Bounds along a uniform stretch of LiHeH⁴⁺ (isosceles triangle with apex angle 120°)

Two electrons move in the continuum around fixed nuclei: He and H are each a distance R from Li, at an angle of 120°. In atomic units Ĥ = h₁ + h₂ + 1/r₁₂ + 10.1547…/R, with h = −∇²/2 − 2/r_He − 3/r_Li − 1/r_H, and the last term of Ĥ is the Coulomb energy among the centres. The point group is Cs, with He at (0.76, 0, 0)R, Li at (−0.22, −0.19, 0)R and H at (−0.87, 0.57, 0)R. Enclose the lowest singlet and triplet at R = 0.8, 1.25 and 2, and the two-electron levels between those sizes.

Bounds are rounded outwards (lower ones down, upper ones up), with a²L rounded down and the tangents' coefficients up. Gaps come from the printed numbers.

Certified lower bounds on the lowest few levels of h are:

R | 1a′ | 2a′ | 3a′ | 1a″
0.8 | −8.370 | −4.938 | −3.817 | −3.487
1.25 | −6.958 | −4.549 | −3.356 | −3.005
2 | −6.013 | −3.835 | −2.726 | −2.481

The electrons' repulsion is positive, so filling those levels gives a lower bound, called bare. Bazley's bound restores part of the repulsion, by the Cauchy–Schwarz inequality 1/r₁₂ ≥ (Q r₁₂ Q)⁻¹ on a set Q of orbital pairs. Correlated Gaussians give the upper bound. If that lies below Bazley's bound ρ on the next level of the same symmetry (or a later one, if several are treated together), their residual, weighted by the inverse kinetic energy, gives a third lower bound (Temple and Lehmann). The lowest singlet has no node and so is totally symmetric, while for other spins the lower bounds are taken over every symmetry and Gaussians are tried in the likeliest. The leading configurations' weights are uncertified. These first tables omit the Coulomb energy among the centres, and give in brackets the gap to the upper bound as a share of the trial function's mean electron repulsion W.

R | lowest singlet found | W | bare | Bazley | ρ | best enclosure
0.8 | ¹A′ (1a′)² 98% | 1.638 | −16.740 | −15.090 (7.0%) | −11.987 | [−14.9757759, −14.9757317] (0.0027%)
1.25 | ¹A′ (1a′)² 95% | 1.483 | −13.916 | −12.381 (8.2%) | −10.519 | [−12.2592048, −12.2591475] (0.0039%)
2 | ¹A′ (1a′)² 95% | 1.527 | −12.026 | −10.467 (10%) | −9.283 | [−10.3148286, −10.3147939] (0.0023%)

R | lowest triplet found | W | bare | Bazley | ρ | best enclosure
0.8 | ³A′ 1a′ 2a′ 99% | 0.962 | −13.308 | −12.333 (2.0%) | −11.298 | [−12.314411, −12.314029] (0.040%)
1.25 | ³A′ 1a′ 2a′ over 99% | 0.765 | −11.507 | −10.733 (1.8%) | −9.559 | [−10.719017, −10.718883] (0.018%)
2 | ³A′ 1a′ 2a′ over 99% | 0.524 | −9.848 | −9.320 (4.5%) | −8.123 | [−9.2963659, −9.2963146] (0.0098%)

R | triplet − singlet with Bazley's bounds | with the best
0.8 | [2.6427317, 2.775971] | [2.6613207, 2.6617469]
1.25 | [1.5261475, 1.662117] | [1.5401305, 1.5403218]
2 | [0.9947939, 1.1706854] | [1.0184280, 1.0185140]

Scaling lengths by R turns R²Ĥ into a kinetic energy plus R times a fixed potential, so for the total energy R²E is concave. At each size a, adding the centres' unrounded energy gives totals L ≤ E ≤ U. Chords of a²L bound R²E from below, and the trial function, of kinetic energy T, gives the tangent a²T + a(U − T)R from above. U is raised by 0.0001, which covers the rounding of T for R ≥ a/2.

a | singlet [L, U] | T | a²L | tangent | halfway to the next size
0.8 | [−2.2825, −2.2822] | 8.0574 | −1.4608 | 5.1568 − 8.2716R | E(1.025) ∈ [−3.78, −3.16]
1.25 | [−4.1355, −4.1352] | 7.0928 | −6.4618 | 11.0825 − 14.0350R | E(1.625) ∈ [−5.20, −4.44]
2 | [−5.2375, −5.2373] | 7.1478 | −20.9500 | 28.5912 − 24.7702R | —

a | triplet [L, U] | T | a²L | tangent | halfway to the next size
0.8 | [0.3789, 0.3795] | 8.5059 | 0.2424 | 5.4438 − 6.5011R | E(1.025) ∈ [−1.82, −1.18]
1.25 | [−2.5953, −2.5950] | 7.3906 | −4.0552 | 11.5479 − 12.4820R | E(1.625) ∈ [−3.97, −3.31]
2 | [−4.2191, −4.2188] | 6.6236 | −16.8764 | 26.4944 − 21.6848R | —